Li₃Be¹²⁺ as a triangle with a tail: a lower bound from the local energy of a combination of Slater functions

An electron moves around these fixed nuclei, with positions (x, y, z) in bohr:
  1: charge 4 at (0.053, 0, 0)
  2: charge 3 at (−0.293, 0.2, 0)
  3: charge 3 at (−0.293, −0.2, 0)
  4: charge 3 at (0.462, 0, 0)
E is the ground-state energy. In atomic units, without the constant repulsion between the nuclei, H = −∇²/2 + V, where V is the sum over the nuclei of −(charge)/(distance from the nucleus). Write Δ for ∇².
A variational calculation with many Gaussians gives E ≈ −30.09 (computed). The task is to prove a lower bound without a basis set.

Terms that are alike share a coefficient, and are written as sums:
  Σ is over all the nuclei
  Σ_A is over nucleus 1
  Σ_B is over nuclei 2 and 3
  Σ_C is over nucleus 4
  Σ_K is over the pairs (1, 2) and (1, 3), 0.40 apart
  Σ_L is over the pair (1, 4), 0.41 apart
  Σ_M is over the pair (2, 3), 0.40 apart
Inside a sum, a is the electron's distance from the first nucleus and b from the second. So |∇a| = 1 and Δa = 2/a, and c = ∇a·∇b is the cosine of the angle between the directions to the two nuclei. Also r² = x² + y² + z².

For a positive function P, which may have cusps but no kink across a surface, the local energy of φ = P is
  W = Hφ/φ = V − ΔP/(2P).
For any state ψ, integration by parts gives ⟨ψ|H − W|ψ⟩ = ∫|∇ψ − ψ∇φ/φ|²/2 ≥ 0, so E ≥ inf W (Barta's inequality). If P is a linear combination of fixed functions, W ≥ a given bound is one linear constraint on the coefficients for each point, so the best bound comes from linear programs, and needs no integrals. Only a few constraints are active. Adding a multiple of f to P changes W at the rate ((V − W)f − Δf/2)/P. The sum of these rates, weighted by the active constraints' Lagrange multipliers, is the rate at which the best bound starts to change, so it gives the coefficient's sign. The exception is an f that outgrows P far away, as a negative coefficient would then make P negative. Limits are for ε → 0⁺. Where W diverges, the constraint is that its leading coefficient is not negative, and the rates are those of that coefficient. The rates use the printed coefficients. Multipliers and optimized values are only computed. The multipliers add up to 1, apart from those where W diverges, and negligible ones are left out. “Proved” means that P > 0 and W ≥ the bound were verified for all configurations by interval arithmetic on boxes, with 1/r as a coordinate far away, and with each pole bounded through its coefficient. Proved bounds are rounded down, and the gaps and their percentages come from the bounds and E as printed.

Far away, W tends to −k²/2 if P falls off as exp(−kr), so the bound can only approach E if k ≤ √(−2E) ≈ 7.76. Start with equal orbitals on all the nuclei, P = Σ(exp(−6.8a)). At a nucleus, W has a pole with coefficient 6.8/P minus the charge. For one nucleus of each kind:
  nucleus 1: P ≈ 1.194, coefficient 1.695
  nucleus 2: P ≈ 1.137, coefficient 2.981
  nucleus 4: P ≈ 1.072, coefficient 3.343
No pole is negative, and E ≥ −42.7 is proved, which leaves a gap of 13 to the computed E. W is lowest at (−0.14, 0, 0), 0.19 from nucleus 1, which is constraint (1).

Each new term comes from a scan of simple ones, with exponents and constants sized from the variational calculation. Every candidate in turn is added, with all the coefficients roughly optimized, and is set aside if that fails or makes them very large. One of the rest is picked by how close its bound comes to the computed E, with a penalty for a long formula. The other candidates shown are sampled afterwards, favouring those that gain, but leaving out any that beat it or nearly tie. Pairs of the candidates shown are tried too, though some may be skipped. A pair is kept only if it looks clearly better than those tried that include the term picked and have no tiny coefficient. The search also tries dropping a term that it added earlier. These tries are reported only when they are adopted.

Round 1. About 110 candidates are tried for a term βf, including these:
  f = Σ_K((b − a) exp(−6.8b)), Δf = Σ_K((−2/a + 2/b − 13.6(b − a)/b + 13.6(c − 1) + 46.24(b − a)) exp(−6.8b)).
  f = Σ_B(a exp(−20a)), Δf = Σ_B((2/a − 80 + 400a) exp(−20a)).
  f = x² exp(−10√(0.1 + r²)), Δf = (2 + 100r²x²/(0.1 + r²) + 10r²x²/((0.1 + r²)√(0.1 + r²)) − 70x²/√(0.1 + r²)) exp(−10√(0.1 + r²)).
  f = Σ_M((a − b) exp(−6.8a) + (b − a) exp(−6.8b)), Δf = Σ_M((2/a − 13.6(a − b)/a − 2/b + 13.6(c − 1) + 46.24(a − b)) exp(−6.8a) + (−2/a + 2/b − 13.6(b − a)/b + 13.6(c − 1) + 46.24(b − a)) exp(−6.8b)).
With all the coefficients optimized again:
  f | rate at (1) | best β | bound
  Σ_K((b − a) exp(−6.8b)) | 6.7 | 0.93 | −36.7
  Σ_B(a exp(−20a)) | −0.32 | −8.8 | −39.8
  x² exp(−10√(0.1 + r²)) | 0.031 | 45 | −42.0
  Σ_M((a − b) exp(−6.8a) + (b − a) exp(−6.8b)) | 4.8 | 1.3 | −37.5
Keep Σ_K((b − a) exp(−6.8b)), so that P = Σ(exp(−6.8a)) + β Σ_K((b − a) exp(−6.8b)).
With β = 1, E ≥ −36.8 is proved, which leaves a gap of 6.7.

Round 2. About 110 candidates are tried for a term γf, including these:
  f = r² exp(−6.8√(0.1 + r²)), Δf = (6 + 46.24r⁴/(0.1 + r²) + 6.8r⁴/((0.1 + r²)√(0.1 + r²)) − 47.6r²/√(0.1 + r²)) exp(−6.8√(0.1 + r²)). It outgrows P far away, so γ ≥ 0.
  f = Σ_A(a exp(−6.8a)), Δf = Σ_A((2/a − 27.2 + 46.24a) exp(−6.8a)). It outgrows P far away, so γ ≥ 0.
  f = Σ_M(exp(−5.44a − 1.36b) + exp(−1.36a − 5.44b)), Δf = Σ_M((−10.88/a − 2.72/b + 1.8496(17 + 8c)) exp(−5.44a − 1.36b) + (−2.72/a − 10.88/b + 1.8496(17 + 8c)) exp(−1.36a − 5.44b)).
  f = Σ_K(exp(−3.4a − 6.8b)), Δf = Σ_K((−6.8/a − 13.6/b + 11.56(5 + 4c)) exp(−3.4a − 6.8b)).
  f = Σ_M(exp(−3.4a − 3.4b)/(a + b)), Δf = Σ_M((−6.8/(a(a + b)) − 6.8/(b(a + b)) + 23.12(1 + c)/(a + b) − 2/(a(a + b)²) − 2/(b(a + b)²) + 13.6(1 + c)/(a + b)² + 4(1 + c)/(a + b)³) exp(−3.4a − 3.4b)).
  f = Σ_K(ab exp(−5a − 5b)), Δf = Σ_K((2a/b + 2b/a − 10a(2 + c) − 10b(2 + c) + 2c + 50ab(1 + c)) exp(−5a − 5b)).
  f = r² exp(−6.8√(0.2 + r²)), Δf = (6 + 46.24r⁴/(0.2 + r²) + 6.8r⁴/((0.2 + r²)√(0.2 + r²)) − 47.6r²/√(0.2 + r²)) exp(−6.8√(0.2 + r²)). It outgrows P far away, so γ ≥ 0.
With all the coefficients optimized again:
  f | best γ | bound
  r² exp(−6.8√(0.1 + r²)) | no gain (meaning under about 1% of what is left to gain)
  Σ_A(a exp(−6.8a)) | 1.9 | −34.9
  Σ_M(exp(−5.44a − 1.36b) + exp(−1.36a − 5.44b)) | −0.21 | −36.4
  Σ_K(exp(−3.4a − 6.8b)) | −0.32 | −36.4
  Σ_M(exp(−3.4a − 3.4b)/(a + b)) | no gain
  Σ_K(ab exp(−5a − 5b)) | 10 | −36.2
  r² exp(−6.8√(0.2 + r²)) | no gain
Keep Σ_A(a exp(−6.8a)), so that P = Σ(exp(−6.8a)) + β Σ_K((b − a) exp(−6.8b)) + γ Σ_A(a exp(−6.8a)).
With γ = 1.9 and β = 1.1, E ≥ −35 is proved, which leaves a gap of 4.9.
At the optimum, the active constraints are:
  (1) (0.23, 0, 0), 0.18 from nucleus 1: multiplier 0.93
  (2) (−0.1, 0, 0), 0.15 from nucleus 1: multiplier 0.07
  (3) (0.053 + ε, 0, 0), on nucleus 1: the coefficient of 1/ε in W, multiplier 0.98

Round 3. So far k = 6.8. Try other values in P = Σ(exp(−ka)) + β Σ_K((b − a) exp(−kb)) + γ Σ_A(a exp(−ka)), optimizing the coefficients for each:
  k = 5.5: −37.6
  k = 6.2: −35.7
  k = 6.7: −35.0
  k = 6.8: −34.9
  k = 7.2: −34.6
  k = 7.7: −34.7
Keep k = 7.2, so that P = Σ(exp(−7.2a)) + β Σ_K((b − a) exp(−7.2b)) + γ Σ_A(a exp(−7.2a)).
With γ = 2.4 and β = 1.2, E ≥ −34.8 is proved, which leaves a gap of 4.7.

Round 4. About 110 candidates are tried for a term δf, including these:
  f = Σ_M((a² − b²) exp(−10a) + (b² − a²) exp(−10b)), Δf = Σ_M((−60a + 20b²/a + 100a² − 100b² + 40bc) exp(−10a) + (20a²/b − 60b − 100a² + 40ac + 100b²) exp(−10b)).
  f = Σ_K(b exp(−7.2a)), Δf = Σ_K((2/b − 14.4b/a + 51.84b − 14.4c) exp(−7.2a)).
  f = Σ_C(exp(−7.2a)/(0.3 + a)), Δf = Σ_C((−14.4/(a(0.3 + a)) + 51.84/(0.3 + a) − 2/(a(0.3 + a)²) + 14.4/(0.3 + a)² + 2/(0.3 + a)³) exp(−7.2a)).
  f = Σ_B(exp(−10a)), Δf = Σ_B((100 − 20/a) exp(−10a)).
  f = z² exp(−10√(0.2 + r²)), Δf = (2 + 100r²z²/(0.2 + r²) + 10r²z²/((0.2 + r²)√(0.2 + r²)) − 70z²/√(0.2 + r²)) exp(−10√(0.2 + r²)).
With all the coefficients optimized again:
  f | best δ | bound
  Σ_M((a² − b²) exp(−10a) + (b² − a²) exp(−10b)) | 0.84 | −34.5
  Σ_K(b exp(−7.2a)) | 0.092 | −34.1
  Σ_C(exp(−7.2a)/(0.3 + a)) | −0.15 | −33.5
  Σ_B(exp(−10a)) | −0.15 | −34.5
  z² exp(−10√(0.2 + r²)) | −35 | −34.3
Keep Σ_C(exp(−7.2a)/(0.3 + a)), so that P = Σ(exp(−7.2a)) + β Σ_K((b − a) exp(−7.2b)) + γ Σ_A(a exp(−7.2a)) + δ Σ_C(exp(−7.2a)/(0.3 + a)).
With δ = −0.15, γ = 2.4 and β = 1.32, E ≥ −33.6 is proved, which leaves a gap of 3.5.
At the optimum, the active constraints are:
  (1) (−0.12, 0, 0), 0.17 from nucleus 1: multiplier 0.82
  (2) (−0.41, 0.24, 0), 0.12 from nucleus 2: multiplier 0.18
  (3) (0.053 + ε, 0, 0), on nucleus 1: the coefficient of 1/ε in W, multiplier 0.32
  (4) (0.462 + ε, 0, 0), on nucleus 4: the coefficient of 1/ε in W, multiplier 0.02

Round 5. About 110 candidates are tried for a term ηf, including these:
  f = Σ_L(exp(−5a − 5b)), Δf = Σ_L((−10/a − 10/b + 50 + 50c) exp(−5a − 5b)).
  f = Σ_K(exp(−7.2b)/(1 + a)), Δf = Σ_K((−14.4/(b(1 + a)) + 51.84/(1 + a) − 2/(a(1 + a)²) + 14.4c/(1 + a)² + 2/(1 + a)³) exp(−7.2b)).
  f = Σ_K(exp(−7.2b)/(0.3 + a)), Δf = Σ_K((−14.4/(b(0.3 + a)) + 51.84/(0.3 + a) − 2/(a(0.3 + a)²) + 14.4c/(0.3 + a)² + 2/(0.3 + a)³) exp(−7.2b)).
  f = y² exp(−7.2√(0.1 + r²))/(0.1 + r²), Δf = (2/(0.1 + r²) − 50.4y²/((0.1 + r²)√(0.1 + r²)) − 14y²/(0.1 + r²)² + 51.84r²y²/(0.1 + r²)² + 36r²y²/((0.1 + r²)²√(0.1 + r²)) + 8r²y²/(0.1 + r²)³) exp(−7.2√(0.1 + r²)).
With all the coefficients optimized again:
  f | rates at (1), (2), (3), (4) | weighted sum | best η | bound
  Σ_L(exp(−5a − 5b)) | −0.91, −0.12, 0.098, 0.39 | −0.73 | no gain
  Σ_K(exp(−7.2b)/(1 + a)) | −2.7, 17, −0.29, −0.026 | 0.75 | 0.064 | −33.4
  Σ_K(exp(−7.2b)/(0.3 + a)) | 1.3, 25, −0.23, −0.052 | 5.5 | 0.018 | −33.4
  y² exp(−7.2√(0.1 + r²))/(0.1 + r²) | −1.0, −0.087, 0, 0 | −0.84 | −0.64 | −33.0
Keep y² exp(−7.2√(0.1 + r²))/(0.1 + r²), so that P = Σ(exp(−7.2a)) + β Σ_K((b − a) exp(−7.2b)) + γ Σ_A(a exp(−7.2a)) + δ Σ_C(exp(−7.2a)/(0.3 + a)) + ηy² exp(−7.2√(0.1 + r²))/(0.1 + r²).
With η = −0.64, δ = −0.15, γ = 2.49 and β = 1.3, E ≥ −33.1 is proved, which leaves a gap of 3.0.
The search went further, but those steps are left out, as each gained little or was not proved.

In all, P = Σ(exp(−7.2a)) + 1.3 Σ_K((b − a) exp(−7.2b)) + 2.49 Σ_A(a exp(−7.2a)) − 0.15 Σ_C(exp(−7.2a)/(0.3 + a)) − 0.64y² exp(−7.2√(0.1 + r²))/(0.1 + r²)
gives E ≥ −33.1. The gap is 10% of the binding energy, −E.